Stability against breakup of charges (+2, −2, +3, −3) of masses (2, 2, 1, 1)

Four point charges move in continuous three-dimensional space, with H = Σ pᵢ²/2mᵢ + Σᵢ<ⱼ qᵢqⱼ/rᵢⱼ and ħ = 1. Particles 1 to 4 have charges +2, −2, +3, −3 and masses 2, 2, 1, 1. E is the bottom of the spectrum, at zero total momentum. Labels such as 12 name groups of particles. Is there a bound state, and by how much?

All bounds are rounded outwards (lower ones down, upper ones up), with T and the required −V rounded up. Percentages come from the printed numbers and, except the first trial function's, are rounded down.

By the HVZ theorem the continuum starts at the lowest breakup into two fragments. A trial energy proves binding only against lower bounds on those. A fragment with no attraction counts as 0, and a pair with attraction −g/r and ν = 1/mᵢ + 1/mⱼ has −g²/(2ν). Triples are bounded below by a verified local energy (Barta) or by their pairs. Upper bounds come from Gaussians or from their own breakups. Rounded outwards:
12: g = 4, ν = 1, energy −8
14, 23: g = 6, ν = 1.5, energy −12
34: g = 9, ν = 2, energy −20.25
123, 124: [−12.0208, −12.0000], not shown to be below its pair 23
134, 234: [−20.3280, −20.2612], at least 0.055% below its pair 34

The breakups, up to symmetry, are:
fragments | their charges | energy
12 + 34 | 0, 0 | −28.25
14 + 23 | −1, +1 | −24
134 + 2 | +2, −2 | [−20.3280, −20.2612]
123 + 4 | +3, −3 | [−12.0208, −12.0000]
13 + 24 | +5, −5 | 0
The lowest is 12 + 34.

A first trial function is exp(−Σ aᵢⱼrᵢⱼ²), with a₁₂ = 4.5, a₁₄ = a₂₃ = 0.031, a₃₄ = 5.7 and the rest zero. Its kinetic energy is (3/2)Σaν ≈ (3/2)(4.5 × 1 + 2 × 0.031 × 1.5 + 5.7 × 2) ≈ 23.99. Each ⟨1/r⟩ is √(8/(πΩ)), where Ω is the pair's resistance in a network of conductances aᵢⱼ: Ω₁₂ = 0.2215, Ω₁₃ = Ω₂₄ = 16.23, Ω₁₄ = Ω₂₃ = 16.23, Ω₃₄ = 0.1750. The potential energy is −4 × 3.391 + 12 × 0.3961 − 12 × 0.3961 − 9 × 3.815 ≈ −47.90. The total, about −23.91, is 15% short of −28.2500.

Sums of such Gaussians, symmetrized and with every aᵢⱼ locally optimized as a random search adds terms, under a growing cap on their widths, give in ball arithmetic the upper bounds U. Margins are relative, and rounded down.
Gaussians | U | margin below −28.2500 | seconds
1 | −23.92 | −15.4% | 0.05
3 | −27.33 | −3.26% | 0.3
8 | −28.14 | −0.390% | 0.6
20 | −28.2363 | −0.0485% | 1.4
60 | −28.4342 | 0.652% | 3.3
200 | −28.4449 | 0.689% | 13

U first passes −28.2500 with 60 Gaussians. The system is bound, by at least 0.194. A separate splitting of H into triples gives E ≥ −31.189, so the binding energy is at most 2.94.

In the last trial state (⟨1/r⟩ is rounded so as to raise the energy, and ⟨r⟩ is uncertified):
pairs | qᵢqⱼ | ⟨1/r⟩ | ⟨r⟩ | ⟨r⟩ of the pair alone
12 | −4 | 3.5856 | 0.424 | 0.375
13, 24 | +6 | 1.5718 | 0.965 | –
14, 23 | −6 | 2.0076 | 0.920 | 0.375
34 | −9 | 4.1463 | 0.372 | 0.333
Its potential energy is thus V ≤ −56.888, and its kinetic energy is found to be T ≤ 8.0073/m₁ + 8.0073/m₂ + 10.219/m₃ + 10.219/m₄. For other masses the same state, best dilated, gives E ≤ −V²/(4T). That proves binding if it's below each breakup whose fragments don't have opposite charges, since a 1/r tail binds any that do. For example:
change | T | E ≤ | those breakups ≥ | verdict
m₁ × 0.5 | 32.449 | −24.933 | −25.584 (12 + 34) | undecided
m₁ × 0.9 | 28.891 | −28.003 | −27.829 (12 + 34) | bound
m₁ × 1.1 | 28.082 | −28.810 | −28.631 (12 + 34) | bound
m₁ × 2 | 26.444 | −30.595 | −30.917 (12 + 34) | undecided
m₃ × 0.5 | 38.665 | −20.924 | −21.500 (12 + 34) | undecided
m₃ × 0.9 | 29.581 | −27.350 | −27.185 (12 + 34) | bound
m₃ × 1.1 | 27.517 | −29.402 | −29.215 (12 + 34) | bound
m₃ × 2 | 23.336 | −34.670 | −35.000 (12 + 34) | undecided
At the original masses it's enough that −V ≥ 56.696 > √(4 × 28.446 × 28.2500). The repulsions add up to at most 18.87 and can only raise thresholds, so they could all be 1.0% stronger.

Suppose that only one level of the trial state's symmetry lay below ρ = −28.2500, which isn't proved. With the state's variance of 22.3 and ρ − U ≥ 0.194, Temple's inequality would give E ≥ −28.44499 − 22.3/0.194 ≥ −144, no better than −31.189. A further calculation, which weights the residual by the inverse kinetic energy (Lehmann and Goerisch), would give −28.5432. Without the hypothesis, this shows only that some level lies between that value and ρ.